⁹⁵Ag in the p3/2–f5/2–p1/2–g9/2 shell model with a contact force

⁹⁵Ag is modelled as 19 protons and 20 neutrons outside an inert ⁵⁶Ni core, in the finite basis of the orbits 1p3/2, 0f5/2, 1p1/2 and 0g9/2 at ε = 0, 0.8, 1.1 and 3.5 MeV. They interact only through the contact force −C b³ δ(r₁ − r₂), for oscillator orbitals of length b, with C = 60 MeV for pairs of isospin 0 and 80 MeV for isospin 1. Bound the ground-state energy E, the lowest of 29,440 levels.

Bounds are rounded outwards (lower ones down, upper ones up). Gaps come from the printed numbers.

Some diagonal elements of the interaction V, in MeV:
p1/2–p1/2, J = 0, 1: −1.44, −1.08
p1/2–g9/2, J = 4, 5: −0.76, −0.42 (T = 0) and 0, −0.46 (T = 1)
g9/2–g9/2, J = 0…9: −3.83, −1.48, −0.93, −0.64, −0.48, −0.52, −0.29, −0.57, −0.15, −1.04
Between J = 0 pairs in p3/2, f5/2, p1/2, g9/2, V ≈ [−2.88, −1.34, −2.04, −1.61; −1.34, −2.92, −0.95, −3.14; −2.04, −0.95, −1.44, −1.14; −1.61, −3.14, −1.14, −3.83].

Average over all determinants of protons (p3/2)⁴ (f5/2)⁶ (p1/2)² (g9/2)⁷, neutrons (p3/2)⁴ (f5/2)⁶ (p1/2)² (g9/2)⁸. Pair counts times means of the unrounded V, isospin 0 then 1, are 10·(−1.296) + 18·(−0.960) for p3/2–p3/2, 24·(−0.616) + 72·(−0.274) for p3/2–f5/2, 8·(−1.621) + 24·(−0.720) for p3/2–p1/2, 30·(−0.573) + 90·(−0.255) for p3/2–g9/2, 21·(−0.938) + 45·(−0.584) for f5/2–f5/2, 12·(−0.616) + 36·(−0.274) for f5/2–p1/2, 45·(−0.912) + 135·(−0.405) for f5/2–g9/2, 3·(−1.080) + 3·(−1.441) for p1/2–p1/2, 15·(−0.573) + 45·(−0.255) for p1/2–g9/2 and 30.8·(−0.783) + 74.2·(−0.425) for g9/2–g9/2. With Σε = 66.5, this centroid gives E ≤ −310.87.

H is the sum over 741 pairs of V + (ε₁ + ε₂)/38, whose lowest eigenvalues, with their (J, T), are at least −8.140 (0⁺, 1), −4.104 (1⁺, 0), −2.783 (2⁻, 0), −2.594 (2⁺, 1), −2.589 (0⁺, 1), −2.285 (1⁺, 0) and −1.696 (3⁺, 0). So E ≥ 741·(−8.140) ≥ −6031.74. By Sasaki's bound one pair state holds at most (39 − 1)/2 = 19 pairs, so filling the multiplets gives E ≥ 57·(−8.140) + 57·(−4.104) + 95·(−2.783) + 285·(−2.594) + 57·(−2.589) + 57·(−2.285) + 133·(−1.696) ≥ −2204.97.

Minimizing ⟨H⟩ over two-body density matrices that obey necessary conditions gives a lower bound. Coupled to good angular momentum, the matrix has 133 entries, with ⟨T²⟩ ≥ 3/4. D, Q and G require ⟨O†O⟩ ≥ 0 for O = aa, a†a† and a†a, and T1 and T2 require ⟨O†O + OO†⟩ ≥ 0 for a†a†a† and a†a†a, in blocks labelled by the rank, parity and isospin of O. Where a row's optimum clearly violates a block not yet imposed, one is named.
conditions | blocks, largest size | E ≥ | gap | violated eigenvalue | time
D | 26, 6 | −6031.29 | 57566% | G(1⁺, 0): −37 | 50 ms
DQ | 52, 6 | −375.11 | 548% | G(1⁺, 0): −0.43 | 0.1 s
DG | 58, 9 | −334.52 | 138% | Q(3⁻, 0): −0.24 | 0.2 s
DQG | 84, 9 | −326.79 | 60% | T2(11/2⁺, 1/2): −0.045 | 0.3 s
+T1 | 130, 34 | −326.79 | 60% | T2(11/2⁺, 1/2): −0.045 | 1 s
+T2 | 181, 102 | −324.46 | 37% | – | 14 s
From above, Hartree–Fock (0.7 s) gives −314.77 and diagonalization in the better parity sector (14,541 states, 25 s) gives −320.79. So −324.46 ≤ E ≤ −320.79 MeV, with the lower bound from the +T2 row, whose own certificate isn't printed. Gaps to that upper bound are shares of 9.92 MeV, the trial state's gain below the centroid.

In the trial state, the DQG certificate's squares make up its gap of 6.00 MeV (G 69%, Q 31%). Of its 32 G blocks, these matter most. Listed, from unrounded values, are the lowest eigenvalue at the DQ optimum, the MeV lost if the block is dropped, its squares' value in the trial state, and the main transitions in its leading square.
block | eigenvalue | loss | value | transitions
(1⁺, 0) | −0.43 | 2.1 | 0.48 | 68% f5/2→f5/2, 25% p3/2→p3/2
(3⁻, 0) | −0.35 | 0.45 | 0.23 | 75% g9/2→p3/2, 13% p3/2→g9/2, 9% g9/2→f5/2
(3⁺, 0) | −0.43 | 0.41 | 0.42 | 54% f5/2→f5/2, 42% g9/2→g9/2
(5⁻, 0) | −0.35 | 0.34 | 0.23 | 42% g9/2→p1/2, 23% g9/2→f5/2, 14% g9/2→p3/2
(5⁺, 0) | −0.43 | 0.26 | 0.70 | 90% g9/2→g9/2, 10% f5/2→f5/2
(9⁺, 0) | −0.43 | 0.25 | 0.46 | 100% g9/2→g9/2
(7⁻, 0) | −0.35 | 0.21 | 0.19 | 75% g9/2→f5/2, 25% f5/2→g9/2
(2⁻, 0) | −0.35 | 0.18 | 0.14 | 81% g9/2→f5/2, 19% f5/2→g9/2

The orbits' occupations (uncertified), and the number of pairs in the fullest J = 0 isotriplet, with I the total spin:
optimum | p3/2 | f5/2 | p1/2 | g9/2 | pairs | ⟨I²⟩
DQ | 7.37 | 10.85 | 3.65 | 17.13 | 12.28 | −251.2
DQG | 7.79 | 11.35 | 3.85 | 16.01 | 4.49 | 0.006
+T1 | 7.79 | 11.35 | 3.85 | 16.01 | 4.49 | 0.006
+T2 | 7.82 | 11.45 | 3.87 | 15.86 | 4.30 | 1.3
Hartree–Fock | 8.00 | 12.00 | 4.00 | 15.00 | 3.00 | 33.1
diagonalization | 7.90 | 11.64 | 3.93 | 15.53 | 3.84 | 24.8

With ⟨H⟩ ≤ −320.79 added, the last rung proves that the lowest state has, on average, 6.69 to 8.00 nucleons in p3/2, 10.07 to 12.00 in f5/2, 2.83 to 4.00 in p1/2 and 15.00 to 17.60 in g9/2.